Lowest level of a polyomino of 18 squares with free and hard walls

A · · · · ·
B C D E · ·
F G H · · ·
I J K L · ·
M N O P Q R

In the union of these 18 unit squares, a particle has the energy ∫|∇ψ|² + ∮αψ², so that ∂ψ/∂n + αψ = 0 on the boundary. Here α = ∞ (hard, ψ = 0) along the right of E and the right of R; and α = 0 (free, or Neumann) on every other wall. Bound the lowest eigenvalue λ, in the continuum. Where is the coarse lower bound's slack?

Bounds are rounded outwards (lower ones down, upper ones up). Gaps come from the printed bounds.

Along a straight run of squares, the energy per unit probability is at least the lowest level of an interval with the same length and end coefficients.

direction | runs | length | α at the ends | level ≥
along x | A | 1 | 0, 0 | 0
along x | BCDE | 4 | 0, ∞ | 0.1542
along x | FGH | 3 | 0, 0 | 0
along x | IJKL | 4 | 0, 0 | 0
along x | MNOPQR | 6 | 0, ∞ | 0.0685
along y | ABFIM | 5 | 0, 0 | 0
along y | CGJN, DHKO | 4 | 0, 0 | 0
along y | E, Q, R | 1 | 0, 0 | 0
along y | LP | 2 | 0, 0 | 0

No square's two runs are cheaper than A's, so slicing gives only λ ≥ 0.

From above, try a piecewise bilinear ψ with these corner values:

20 20  ·  ·  ·  ·  ·
20 19 15  9  0  ·  ·
19 19 16 11  0  ·  ·
20 19 17 16 16  ·  ·
20 19 18 16 13  7  0
20 20 18 16 12  7  0

Summed over A to R, ∫|∇ψ|² = (4 + 4 + 76 + 196 + 610 + 4 + 40 + 124 + 6 + 16 + 16 + 36 + 4 + 16 + 24 + 76 + 184 + 294)/6 = 865/3 and ∫ψ² = (14044 + 13342 + 10750 + 5950 + 1204 + 13342 + 11362 + 8158 + 13692 + 11998 + 10108 + 8388 + 14044 + 12664 + 10416 + 7348 + 3514 + 588)/36 = 42728/9. So λ ≤ 2595/42728 ≤ 0.06074.

Hersch's method gives each shared edge its own number p, and adds p∫ψ² over that edge to the energy on one side and −p∫ψ² on the other, which changes nothing in total. Each square then separates into intervals with these Robin coefficients at their ends (α at walls), and λ is at least the lowest square's level. The table gives each interval's two coefficients and its ground state, with rounded constants and coordinates measured within the square, and adds up the exact levels, each rounded down.

square | x ends: ground state | y ends: ground state | level ≥
A | (0, 0): 1 | (0.056, 0): cos(0.234(1−y)) | 0.0549
B | (0, 0.117): cos(0.336x) | (−0.001, −0.056): cosh(0.241y − 0.0042) | 0.1125 − 0.0581 = 0.0544
C | (−0.117, 0.246): cos(0.310x + 0.36) | (−0.041, 0): cosh(0.204(1−y)) | 0.0960 − 0.0416 = 0.0544
D | (−0.246, 0.981): sin(0.628(1−x) + 0.57) | (−0.306, 0): cosh(0.583(1−y)) | 0.3944 − 0.3400 = 0.0544
E | (−0.981, ∞): sin(0.238(1−x)) | (0, 0): 1 | 0.0567
F | (0, 0.075): cos(0.270x) | (−0.019, 0.001): cosh(0.135(1−y) + 0.0074) | 0.0731 − 0.0182 = 0.0549
G | (−0.075, 0.153): cos(0.255x + 0.29) | (−0.049, 0.041): cosh(0.100(1−y) + 0.43) | 0.0648 − 0.0101 = 0.0547
H | (−0.153, 0): cosh(0.401(1−x)) | (−0.055, 0.306): cos(0.465y + 0.12) | −0.1612 + 0.2158 = 0.0546
I | (0, 0.052): cos(0.226x) | (−0.015, 0.019): cos(0.0609y + 0.24) | 0.0511 + 0.0037 = 0.0548
J | (−0.052, 0.079): cos(0.151x + 0.33) | (−0.016, 0.049): cos(0.179y + 0.089) | 0.0226 + 0.0318 = 0.0544
K | (−0.079, 0.086): sin(0.0143(1−x) + 0.17) | (0.001, 0.055): cos(0.235y − 0.0043) | 0.0002 + 0.0550 = 0.0552
L | (−0.086, 0): cosh(0.298(1−x)) | (0.151, 0): cos(0.379(1−y)) | −0.0886 + 0.1436 = 0.0550
M | (0, 0.041): cos(0.201x) | (0, 0.015): cos(0.122y) | 0.0404 + 0.0149 = 0.0553
N | (−0.041, 0.084): cos(0.197x + 0.20) | (0, 0.016): cos(0.126y) | 0.0389 + 0.0159 = 0.0548
O | (−0.084, 0.154): cos(0.236x + 0.34) | (0, −0.001): cosh(0.0316y) | 0.0557 − 0.0011 = 0.0546
P | (−0.154, 0.462): cos(0.463x + 0.32) | (0, −0.151): cosh(0.399y) | 0.2145 − 0.1590 = 0.0555
Q | (−0.462, 0.981): sin(0.237(1−x) + 0.24) | (0, 0): 1 | 0.0560
R | (−0.981, ∞): sin(0.238(1−x)) | (0, 0): 1 | 0.0567

Hence λ ≥ 0.0544, set by B, C, D and J. Subdividing tightens this. Each row below uses the optimal p on its grid for the lower bound, and Rayleigh–Ritz with piecewise biquadratic functions for the upper one. Graded parts grow as 1:3:5:… from both ends.

parts per side | numbers p | functions | lower | upper | gap/upper | time
1 | 24 | 91 | 0.0549 | 0.0578 | 5.0% | 10 ms
2 equal | 120 | 327 | 0.0563 | 0.0575 | 2.1% | 20 ms
4 graded | 528 | 1231 | 0.05695 | 0.05729 | 0.59% | 60 ms
8 graded | 2208 | 4767 | 0.057171 | 0.057258 | 0.15% | 0.2 s
16 graded | 9024 | 18751 | 0.057230 | 0.057253 | 0.040% | 1.1 s

With undivided squares, the best p makes all 18 levels equal, and their Lagrange multipliers act as probabilities. On the best trial state the 18 inequalities have a total slack of 0.057253 − 0.0549 ≈ 0.0024. The shares, uncertified, are:

square | multiplier | trial probability | slack
A | 8.3% | 8.2% | 1.6%
M | 8.1% | 8.1% | <0.1%
I | 7.8% | 7.9% | <0.1%
F | 7.6% | 7.7% | 0.2%
B | 7.7% | 7.7% | 1.0%
N | 7.4% | 7.4% | 0.2%
J | 7.1% | 7.2% | 0.4%
G | 6.6% | 6.6% | 2.2%
O | 6.2% | 6.1% | 0.4%
C | 6.1% | 6.1% | 2.5%
K | 6.1% | 6.1% | 1.1%
H | 5.2% | 5.1% | 34.1%
L | 5.3% | 5.1% | 12.9%
P | 4.4% | 4.4% | 8.1%
D | 3.4% | 3.5% | 23.7%
Q | 1.8% | 1.9% | 3.0%
E | 0.6% | 0.6% | 8.6%
R | 0.3% | 0.3% | <0.1%